9 repelling beads joined by 12 springs

Classical beads a to i move in a plane. Each of the springs ab, ag, bc, bg, bi, cd, de, dh, ef, eh, ei, fg has the energy r²/2, and each of the 36 pairs of beads adds 1/r³, r being their distance. Springs can cross. Enclose the lowest energy E₀.

Bounds are rounded outwards (lower ones down, upper ones up), the best c down, and energies in other dimensions up. Unless stated otherwise, gaps come from the printed bounds.

For any w > 0, 1/r³ ≥ m(w) − wr²/2 with m = (5/2)(w/3)^(3/5), and equality at w = 3/r⁵. Giving each pair a weight w leaves Σ m(w) plus a quadratic form in the positions, with the matrix Ω = L − L(w), where L is the springs' graph Laplacian and L(w) that of the weights. So Ω ⪰ 0 proves E₀ ≥ Σ m(w).

Equal weights. The degrees are 2, 4, 2, 3, 4, 2, 3, 2, 2, and det(λ − L) = λ(λ − 2)(λ − 4)(λ² − 6λ + 4)(λ² − 5λ + 5)(λ² − 7λ + 9). Its lowest nonzero root, 0.76393, must cover the eigenvalue 9w of L(w), so w = 0.08488 (rounded down) and E₀ ≥ 10.59.

Paths. There are 12, 17, 6, 1 pairs at graph distances D = 1, 2, 3, 4. Try w = c/D⁵. By Cauchy–Schwarz a pair's r² is at most D times the sum of r² along a shortest path, so it loads each spring there by c/D⁴, shared equally among such paths. The loads, divided by c, are
bc ef: 1 + 4/16 + (5/2)/81 + (1/3)/256 = 1.2822
bi ei: 1 + 4/16 + 1/81 + (1/3)/256 = 1.2636
cd fg: 1 + 3/16 + (5/2)/81 + (1/3)/256 = 1.2197
bg de: 1 + 3/16 + 1/81 = 1.1998
ab eh: 1 + 2/16 + (3/2)/81 + (2/3)/256 = 1.1461
ag dh: 1 + 1/16 + (1/2)/81 + (1/3)/256 = 1.07
Loads up to 1 keep Ω ⪰ 0, so c ≈ 0.7799. The unrounded c gives m ≈ 1.1140, 0.1393, 0.0413, 0.0174 and E₀ ≥ 16.00. Testing Ω directly allows c = 0.8526, for 16.87.

Free weights. E is convex in the Gram matrix of the beads, so its minimum in 8 dimensions is easy to find, and its unrounded distances give the best w, here rounded down.
pairs | D | r | w | m | r in 2D
ab eh | 1 | 1.291 | 0.835 | 1.1606 | 1.28
ag dh | 1 | 1.265 | 0.924 | 1.2333 | 1.27
bc ef | 1 | 1.368 | 0.626 | 0.9764 | 1.46
bg de | 1 | 1.325 | 0.734 | 1.0742 | 1.40
bi ei | 1 | 1.361 | 0.643 | 0.9922 | 1.22
cd fg | 1 | 1.335 | 0.708 | 1.0512 | 1.43
ac fh | 2 | 2.452 | 0.0338 | 0.1694 | 2.72
af ch | 2 | 2.565 | 0.027 | 0.1481 | 2.68
ai hi | 2 | 2.431 | 0.0353 | 0.1739 | 2.25
bd eg | 2 | 2.181 | 0.0608 | 0.2410 | 2.39
be | 2 | 2.031 | 0.0868 | 0.2984 | 2.44
bf ce | 2 | 2.072 | 0.0785 | 0.2809 | 2.31
cg df | 2 | 2.352 | 0.0417 | 0.1922 | 2.68
ci fi | 2 | 1.970 | 0.101 | 0.3268 | 1.50
di gi | 2 | 2.013 | 0.0906 | 0.3062 | 1.54
ad gh | 3 | 3.367 | 0.00692 | 0.0654 | 3.63
ae bh | 3 | 3.087 | 0.0107 | 0.0850 | 3.38
cf | 3 | 2.639 | 0.0234 | 0.1359 | 2.99
dg | 3 | 2.767 | 0.0184 | 0.1176 | 3.07
ah | 4 | 4.235 | 0.0022 | 0.0329 | 4.49
Ω has the diagonal 0.125, 0.925, 0.361, 0.416, 0.925, 0.361, 0.416, 0.125, 0.26, and exact elimination finds only the positive pivots 0.125, 0.708, 0.198, 0.06, 0.627, 0.009, 0.0009, 0.001. So E₀ ≥ 17.53. Weights of 14 digits (<0.01 s) give 17.54, and with the best of 150 descents in 2D,
17.54 ≤ E₀ ≤ 18.15.

Relative to the upper bound, the gap is 42% with equal weights, 12% with paths, 7.1% with the best c and 3.4% with free weights. The relaxed optimum spans 3 dimensions (numerically), with Σx² = 13.4, 4.92, 1.83 along its principal axes. The trial has Σx² = 15.9, 6.38. Of the gap, from unrounded values, 3.1% is the quadratic form Ω, and the tangents lose 96.9%, led by the rows of ci (28.0%), di (25.6%) and bi (12.2%). The best energies found in 1D (30.89) and in 3D (17.55) obey the same bound.